Delsarte–Yudin bounds for 124 axes on ℝP⁴ with the frame potential (1 − r²)⁸

N = 124 undirected axes in ℝ⁵ act as classical particles. Two at an angle θ have the distance r = sin θ. The energy E sums (1 − r²)⁸ over all 7626 pairs, and E₀ is its minimum.

Bounds are rounded outwards (lower ones down, upper ones up). Gaps come from the printed bounds, and shares of the gap are rounded so that they add up.

With t = cos²θ, a pair has f(t) = t⁸. The zonal polynomials of ℝP⁴ are P₁ = (5t − 1)/4, P₂ = (21t² − 14t + 1)/8, P₃ = (429t³ − 495t² + 135t − 5)/64, P₄ = (2431t⁴ − 4004t³ + 2002t² − 308t + 7)/128, P₅ = (29393t⁵ − 62985t⁴ + 46410t³ − 13650t² + 1365t − 21)/512, … By the addition theorem, each structure factor S_k = 1 + (1/62) Σ_pairs P_k(t) is a sum of squares. For h = Σ c_k P_k,
E = 7688 c₀ − 62 h(1) + Σ_pairs (f − h) + 62 Σ_(k≥1) c_k S_k,
so E₀ ≥ 7688 c₀ − 62 h(1) if h ≤ f and c₁, c₂, … ≥ 0.

Where should h touch f? The uniform moments are ⟨t^j⟩ = 1/5, 3/35, 1/21, 1/33, 3/143, … If S₁ to S_m vanished, a particle's 123 partners would have Σ t^j = 124⟨t^j⟩ − 1 = 119/5, 337/35, 103/21, 91/33, 229/143, … up to j = m. Rule m, the Gauss or Radau quadrature for these sums, puts w partners at each root t of a polynomial. As f's derivatives are nonnegative, its Hermite interpolant there is an h ≤ f. Each has c_k ≥ 0, and proves E₀ ≥ 62 Σ w f. The last column is the rule's own 1 + Σ w P_(m+1)(t), which no real configuration can make negative. All entries are calculated from the unrounded t and w.
m | polynomial | t (w) | f(t) | lower bound | S_(m+1)
1 | 615t − 119 | 0.193 (123) | 1.965×10⁻⁶ | 0.01 | −13
2 | t(833t − 337) | 0 (64.17), 0.405 (58.83) | 0, 0.0007176 | 2.6 | −6.8
3 | 2289t² − 1386t + 89 | 0.073 (90.75), 0.532 (32.25) | 8.081×10⁻¹⁰, 0.006463 | 12.92 | −3.1
4 | t(2937t² − 2250t + 305) | 0 (40.14), 0.176 (60.59), 0.590 (22.26) | 0, 9.199×10⁻⁷, 0.01470 | 20.29 | 0.10
At m = 5, 11583t³ − 8745t² + 1125t + 5 has a root outside (0, 1). Rule 4 has S₆ = 5.3, S₇ = −2.4, S₈ = 1.4, S₉ = 1.1, S₁₀ = 1.2.

For an explicit h of degree 4, round the nodes to 0, 0.2, 0.2, 0.6, 0.6 (doubled where h is tangent). Calculated unrounded and shown to 6 decimals, f's divided differences are
order 0: 0, 0.000003, 0.000003, 0.016796, 0.016796
order 1: 0.000013, 0.000102, 0.041984, 0.223949
order 2: 0.000448, 0.104704, 0.454912
order 3: 0.17376, 0.87552
order 4: 1.1696
h = 0.000013t + 0.000448t(t − 0.2) + 0.17376t(t − 0.2)² + 1.1696t(t − 0.2)²(t − 0.6)
= −0.021197t + 0.258432t² − 0.99584t³ + 1.1696t⁴
= 0.005933 + 0.064099 P₁ + 0.140554 P₂ + 0.138825 P₃ + 0.061583 P₄.
Here f − h = t(t − 0.2)²(t − 0.6)² f⁽⁵⁾(ξ)/120 ≥ 0, h(1) = 0.411 and E₀ ≥ 20.1.

Rule 4 violates S₇ ≥ 0. Linear programs go further, with h ≤ f proved in interval arithmetic.
degree | k > 4 held at S_k ≈ 0 | nearest shells t (w) with w ≥ 0.01, uncertified | lower bound | next S_k ≤ −0.002 (k ≤ 18) | seconds
7 | 7 | 0.015 (50.25), 0.202 (51.65), 0.597 (21.1) | 20.98 | S₈ = −0.89 | 0.04
8 | 7, 8 | 0.071 (31.61), 0.228 (40.82), 0.6 (20.43) | 21.28 | S₁₁ = −0.11 | 0.06
11 | 7, 8, 11 | 0.075 (30.74), 0.228 (40.38), 0.6 (20.42) | 21.29 | – | 0.04

The best of 619 numerical descents has, numerically, 66 kinds of site, with t from 0 to 0.688. Its verified energy gives 21.29 ≤ E₀ ≤ 22.75. Relative to the upper bound, the gap is 100% at degree 1, 89% at 2, 43% at 3, 11% at 4, 7.8% at 7, 6.5% at 8 and 6.4% at 11.

Of the remaining gap of 1.46, Σ (f − h) supplies 57.2% (all shares are uncertified, and from unrounded values). Here the trial's pairs are assigned to the relaxed optimum's nearest shell in t:
r | partners, relaxed | partners, trial | share of gap
0.632 | 20.4 | 20.63 | 48.1%
0.878 | 40.4 | 38.13 | 8.7%
0.962 | 30.7 | 27.03 | 0.3%
0.999 | 31.5 | 37.21 | 0.1%
The S_k supply 42.8%. Forbidding P_k at degree 11 adds the last column to the relative gap. A 0 means zero within the solvers' tolerance.
k | c_k | relaxed S_k | trial S_k | share of gap | loss
1 | 0.0618 | 0 | 0.0074 | 1.9% | 94%
2 | 0.133 | 0 | 0.0025 | 1.4% | 93%
3 | 0.129 | 0 | 0.0046 | 2.5% | 78%
4 | 0.0549 | 0 | 0.019 | 4.4% | 31%
5 | 0 | 0.69 | 1.1 | 0% | 0
6 | 0 | 3.5 | 2.7 | 0% | 0
7 | 0.0119 | 0 | 0.37 | 19.0% | 4.4%
8 | 0.00715 | 0 | 0.36 | 10.9% | 1.4%
9 | 0 | 1.0 | 1.1 | 0% | 0
10 | 0 | 2.3 | 1.2 | 0% | 0
11 | 0.000547 | 0 | 1.1 | 2.7% | 0.016%

No slack term can exceed the gap, so a ground state has S₁ ≤ 1.46/(62c₁) ≤ 0.39.